Temple and Schur bounds for V₅ as a 5-site fragment of the face-centred cubic lattice

All 5 sites are V⁴⁺ (s = 1/2). H = Σ J Sᵢ·Sⱼ over 5 bonds (model values, cm⁻¹):
J = 22 on 2–4, 3–4
J = 20 on 1–4, 4–5
J = 18 on 1–3
Bound E(S), the lowest energy of total spin S, and find the ground state's spin.

Bounds are rounded outwards (lower ones down, upper ones up), and the squared elements w and the terms of Schur's sum are rounded up. Errors and differences come from the printed numbers.

With S(…) summing spins, H is H₀ = 18 S₁·S₃ + 20 S(1,2,3,5)·S₄ plus V = 2 S₂·S₄ + 2 S₃·S₄. If S(1,3), S(1,3,5) and S(1,2,3,5) have spins a, b and c, H₀ has Kambe's levels ε = 9 a(a+1) − 10 c(c+1) + 10 S(S+1) − 21. Piece by piece,
  2 S₄·S(2,3) ≥ −2×(1/2)×(1 + 1) = −2
So V ≥ −2.

By Weyl, a sector's nth level is at least its nth ε − 2; ρ is this bound for n = 2. Its first Kambe state has ⟨H⟩ = η ≥ E, where each bond of V adds J × projection factors × the dot product of the groups it joins. V's squared elements w to other states follow from 6j symbols, and only nonzero ones are listed. Temple gives E ≥ η − Σw/(ρ − η) if η < ρ. The Schur complement gives E ≥ L if L < ρ and Σ w/(ε − 2 − L) ≤ η − L.

S = 1/2, 5 multiplets: (a, b, c) = (0, 1/2, 1) at ε = −33.5, (1, 1/2, 1) at −15.5, (1, 3/2, 1) at −15.5, (0, 1/2, 0) at −13.5, …
  η = −33.5 + 2×(1/2)×(−1) + 0 = −34.5, and ρ = −17.5.
  To (1, 1/2, 1) at −15.5: w = 2²×1/12 < 0.3334
  To (1, 3/2, 1) at −15.5: w = 2²×1/24 < 0.1667
  To (0, 1/2, 0) at −13.5: w = 2²×3/16 = 0.75
  To (1, 1/2, 0) at 4.5: w = 2²×1/16 = 0.25
  Temple: E ≥ −34.5 − 1.5001/17 ≥ −34.5883.
  Schur: L = −34.5754 works, as 0.3334/17.0754 + 0.1667/17.0754 + 0.75/19.0754 + 0.25/37.0754 ≤ 0.01953 + 0.00977 + 0.03932 + 0.00675 = 0.07537 ≤ 0.0754.

S = 3/2, 4 multiplets: (a, b, c) = (1, 3/2, 2) at ε = −25.5, (0, 1/2, 1) at −3.5, (1, 1/2, 1) at 14.5, (1, 3/2, 1) at 14.5.
  η = −25.5 + 2×(1/4)×(−3/2) + 2×(1/4)×(−3/2) = −27, and ρ = −5.5.
  To (0, 1/2, 1) at −3.5: w = 2²×5/32 = 0.625
  To (1, 1/2, 1) at 14.5: w = 2²×5/96 < 0.2084
  To (1, 3/2, 1) at 14.5: w = (3×2 − 2)²×5/192 < 0.4167
  Temple: E ≥ −27 − 1.2501/21.5 ≥ −27.0582.
  Schur: L = −27.0449 works, as 0.625/21.5449 + 0.2084/39.5449 + 0.4167/39.5449 ≤ 0.02901 + 0.00527 + 0.01054 = 0.04482 ≤ 0.0449.

Diagonalization certifies −34.56968 ≤ E(1/2) ≤ −34.56967. Errors from that upper end, relative to η − E ≈ −34.5 + 34.56967 = 0.06967, with Schur and Ritz keeping the lowest Kambe states exactly:
  Weyl: ≥ −35.5 (1335%)
  Temple: ≥ −34.5883 (27%)
  1 state: ≥ −34.5754 (8.2%), ≤ −34.5 (100%)
  3 states: ≥ −34.5738 (5.9%), ≤ −34.5277 (60%)
  4 states: ≥ −34.57003 (0.52%), ≤ −34.5632 (9.3%)

For other spins Weyl gives E(5/2) ≥ 22.5 from (1, 3/2, 2). So S = 1/2 is lowest, by between −27.0449 + 34.56967 = 7.52477 and −27 + 34.56968 = 7.56968 cm⁻¹.